Closed walks for free fermions on an infinite decorated chain of four sites per cell

Each site has one fermion mode, and the number of particles is free. H is the sum of h over all shifts of the site numbers by multiples of 4. Enclose the ground-state energy per cell, e₀, for
  (a) h = (−c₁†c₂ − c₂†c₃ − c₂†c₄ − c₃†c₄ − c₃†c₅ − c₄†c₆ + h.c.) + c₁†c₁ + c₂†c₂ + c₃†c₃ − c₄†c₄
  (b) h = (−2c₁†c₂ − c₂†c₃ − 2c₂†c₄ − c₃†c₄ − c₃†c₅ − c₄†c₆ + h.c.)
  (c) h = (−2c₁†c₂ − c₂†c₃ − 2c₂†c₄ − c₃†c₄ − c₃†c₅ − 2c₄†c₆ + h.c.) + c₃†c₃

Bounds, including intermediate ones, are rounded outwards (lower ones down, upper ones up). Percentages come from the rounded numbers as printed.

(a) Let T be the one-particle matrix, with traces per cell. Filling its negative levels gives e₀ = (tr T − S)/2, with S = tr |T|. S is bounded through the traces of powers of T, which are sums over closed walks. Here tr T = 2. Applied to each site's unit vector, T, T² and T³ give the nonzero amplitudes (with × marking repeats)
  site 1: {−1 ×2, 1}, {−2 ×2, 1 ×3, 2, 3}, {−9, −8, −1 ×4, 1 ×2, 2, 7}
  site 2: {−1 ×4, 1}, {−2, −1, 1 ×4, 2, 5}, {−9, −8 ×2, −6, −1 ×6, 1, 3, 7}
  site 3: {−1 ×3, 1}, {−2, −1, 1 ×3, 2, 4}, {−8 ×2, −6, −2 ×3, −1, 2, 3, 6}
  site 4: {−1 ×4}, {1 ×6, 2, 4}, {−8, −6 ×3, −2 ×3, −1 ×3, 1}
Their squared norms add up to tr T² = 3 + 5 + 4 + 4 = 16, tr T⁴ = 24 + 38 + 28 + 26 = 116 and tr T⁶ = 204 + 310 + 226 + 188 = 928. By Hölder's inequality, √((tr T²)³/tr T⁴) ≤ S ≤ √(n tr T²) for n sites. That is √(16³/116) ≤ S ≤ √(4·16), or 5.9422 ≤ S ≤ 8.

By the rows' sums of absolute values, every level has a size x between 0 and 5. Sum over the levels a polynomial that is nonnegative there, and whose only odd power is x:
  (x − 2)²(5 − x)(x + 9) = −x⁴ + 57x² − 196x + 180, so S ≤ (−116 + 57·16 + 180·4)/196 = 379/49 ≤ 7.7347
  (x² − 4x + 3)²(x² + 8x + 19) = x⁶ − 23x⁴ + 235x² − 384x + 171, so S ≤ (928 − 23·116 + 235·16 + 171·4)/384 = 169/24 ≤ 7.0417
  x(2x − 5)²(5 − x)(8x² + 80x + 225) = −32x⁶ + 1300x⁴ − 18125x² + 28125x, so S ≥ (32·928 − 1300·116 + 18125·16)/28125 ≥ 6.0051
Finally, e₀ = (2 − S)/2.

Hence −2.5209 ≤ e₀ ≤ −2.0025, a gap of 17% of the upper bound's depth below the spectrum's mean (at 1). A grid of wavevectors gives −2.318 (uncertified).

(b) Here tr T = 0. Applied to each site's unit vector, T, T² and T³ give the nonzero amplitudes
  site 1: {−2, −1}, {1, 2, 3, 4, 5}, {−23, −9, −6, −4 ×2, −2 ×4, −1}
  site 2: {−2 ×2, −1 ×2}, {1 ×2, 2 ×3, 3, 10}, {−24, −23, −17, −12, −6, −4 ×3, −3 ×2, −2 ×3}
  site 3: {−1 ×3}, {1, 2 ×3, 3 ×2}, {−12, −10, −9, −6, −4 ×2, −3 ×2, −2 ×3}
  site 4: {−2, −1 ×2}, {1 ×2, 2 ×3, 3, 4, 6}, {−24, −17, −10, −6, −4 ×2, −2 ×4, −1 ×3}
So tr T² = 5 + 10 + 3 + 6 = 24, tr T⁴ = 55 + 123 + 31 + 75 = 284 and tr T⁶ = 695 + 1652 + 423 + 1052 = 3822. By Hölder's inequality, √(24³/284) ≤ S ≤ √(4·24), or 6.9768 ≤ S ≤ 9.7980.

Now x ≤ 6:
  (x − 2)²(6 − x)(x + 10) = −x⁴ + 72x² − 256x + 240, so S ≤ (−284 + 72·24 + 240·4)/256 = 601/64 ≤ 9.3907
  (x² − 5x + 5)²(x² + 10x + 30) = x⁶ − 35x⁴ + 575x² − 1250x + 750, so S ≤ (3822 − 35·284 + 575·24 + 750·4)/1250 = 8.5456
Finally, e₀ = −S/2.

Hence −4.2728 ≤ e₀ ≤ −3.4884, a gap of 22% of the upper bound's depth below the spectrum's mean (at 0). A grid of wavevectors gives −4.063.

(c) Here tr T = 1. Applied to each site's unit vector, T, T² and T³ give the nonzero amplitudes
  site 1: {−2, −1}, {−1, 1, 2, 4, 5 ×2}, {−30, −12, −9, −8, −2 ×5, −1, 1}
  site 2: {−2 ×3, −1}, {1 ×3, 4 ×3, 13}, {−38, −35, −30, −14, −9, −8 ×3, −4 ×3, −3}
  site 3: {−1 ×3, 1}, {−1, 1 ×2, 2 ×2, 4 ×2}, {−14 ×2, −12, −8, −4 ×3, −2 ×2, 3}
  site 4: {−2 ×2, −1}, {1 ×2, 2, 4 ×3, 5, 9}, {−38, −35, −14, −8 ×3, −3, −2 ×5, −1}
So tr T² = 5 + 13 + 4 + 9 = 31, tr T⁴ = 72 + 220 + 43 + 160 = 495 and tr T⁶ = 1211 + 4095 + 665 + 3087 = 9058. By Hölder's inequality, √(31³/495) ≤ S ≤ √(4·31), or 7.7578 ≤ S ≤ 11.1356.

Now x ≤ 7:
  (2x − 5)²(7 − x)(x + 12) = −4x⁴ + 411x² − 1805x + 2100, so S ≤ (−4·495 + 411·31 + 2100·4)/1805 ≤ 10.6156
  (x² − 6x + 7)²(x² + 12x + 43) = x⁶ − 51x⁴ + 1191x² − 3024x + 2107, so S ≤ (9058 − 51·495 + 1191·31 + 2107·4)/3024 = 2083/216 ≤ 9.6436
Finally, e₀ = (1 − S)/2.

Hence −4.3218 ≤ e₀ ≤ −3.3789, a gap of 24% of the upper bound's depth below the spectrum's mean (at 1/2). A grid of wavevectors gives −4.017.